The saturation field of a spin-(1, ½) Heisenberg strip with two sites, three triangles and one square per cell

Each cell n ∈ ℤ has spins aₙ and bₙ of lengths 1 and ½ (ħ = 1), and

H = H₀ − h Sᶻ_total, with H₀ = Σₙ [1.5 (aₙ·bₙ + bₙ·aₙ₊₁ + aₙ·aₙ₊₁ + bₙ·bₙ₊₁) + aₙ·aₙ₊₂].

Bracket h_sat, the least h at which the polarized state is a ground state.

Upper bounds are rounded up.

The polarized state has ⟨H₀⟩ = 2 × 1.5 × 1/2 + 1.5 × 1 + 1 + 1.5 × 1/4 = 4.375 per cell. A magnon (one spin lowered by a step) of momentum k costs an eigenvalue of h + T, where the Hermitian matrix T has

T_aa = −6.5 + 3 cos k + 2 cos 2k, T_bb = −4.5 + 1.5 cos k, T_ab = 0.75√2 (1 + e^(−ik)).

With u = cos k, det(h + T) = h² + 4u²h + 4.5uh − 13h + 6u³ − 13.5u² − 28.5u + 36. This is h(h − 4.5) at k = 0 and (h − 6)(h − 7.5) at k = π. Over all k, the largest root in h occurs at k ≈ 0.606π. Below it a magnon lowers the energy, so h_sat ≥ h₁ ≈ 9.39693.

For each spin let ν = s − Sᶻ and β = S⁺/√(2s). Then, summing the quadratic form over sites, H = const + β†(h + T)β + V, with

V = Σₙ [1.5 [ν(aₙ)ν(bₙ) + ν(bₙ)ν(aₙ₊₁) + ν(aₙ)ν(aₙ₊₁) + ν(bₙ)ν(bₙ₊₁)] + ν(aₙ)ν(aₙ₊₂) + (h − 6.5) ν(aₙ)(ν(aₙ) − 1)/2].

Every part is nonnegative at h₁, so h_sat = h₁ exactly.

For comparison, H is the sum of the translates of

K = (3/4) (a₁·b₁ + a₂·b₂ + b₁·a₂ + b₂·a₃ + a₁·a₂ + a₂·a₃) + a₁·a₃ + (3/2) b₁·b₂ − h[(1/3) (aᶻ₁ + aᶻ₂ + aᶻ₃) + (1/2) (bᶻ₁ + bᶻ₂)],

whose polarized state lies below all its states with 1, 2, 3 and 4 magnons beyond h ≈ 9.8171, 8.379, 6.964 and 5.772 respectively (no larger number needs more than the highest of these), so h_sat ≤ 9.818. Adding to K the best terms that cancel between translates gives 9.39694.

With coupling g on aₙ·bₙ + bₙ·aₙ₊₁ + aₙ·aₙ₊₁ + bₙ·bₙ₊₁:

g | h₁ | reached at | best upper bound on a₁…b₃
−1.5 | 0.7536 | k ≈ 0.345π | 0.7946
0.375 | 5.1918 | k ≈ 0.529π | 5.1919
0.75 | 6.5026 | k ≈ 0.555π | 6.5027
2.25 | 12.5476 | k ≈ 0.653π | 12.5477
3 | 15.8711 | k ≈ 0.698π | 15.8712
4.5 | 22.8498 | k ≈ 0.780π | 22.8499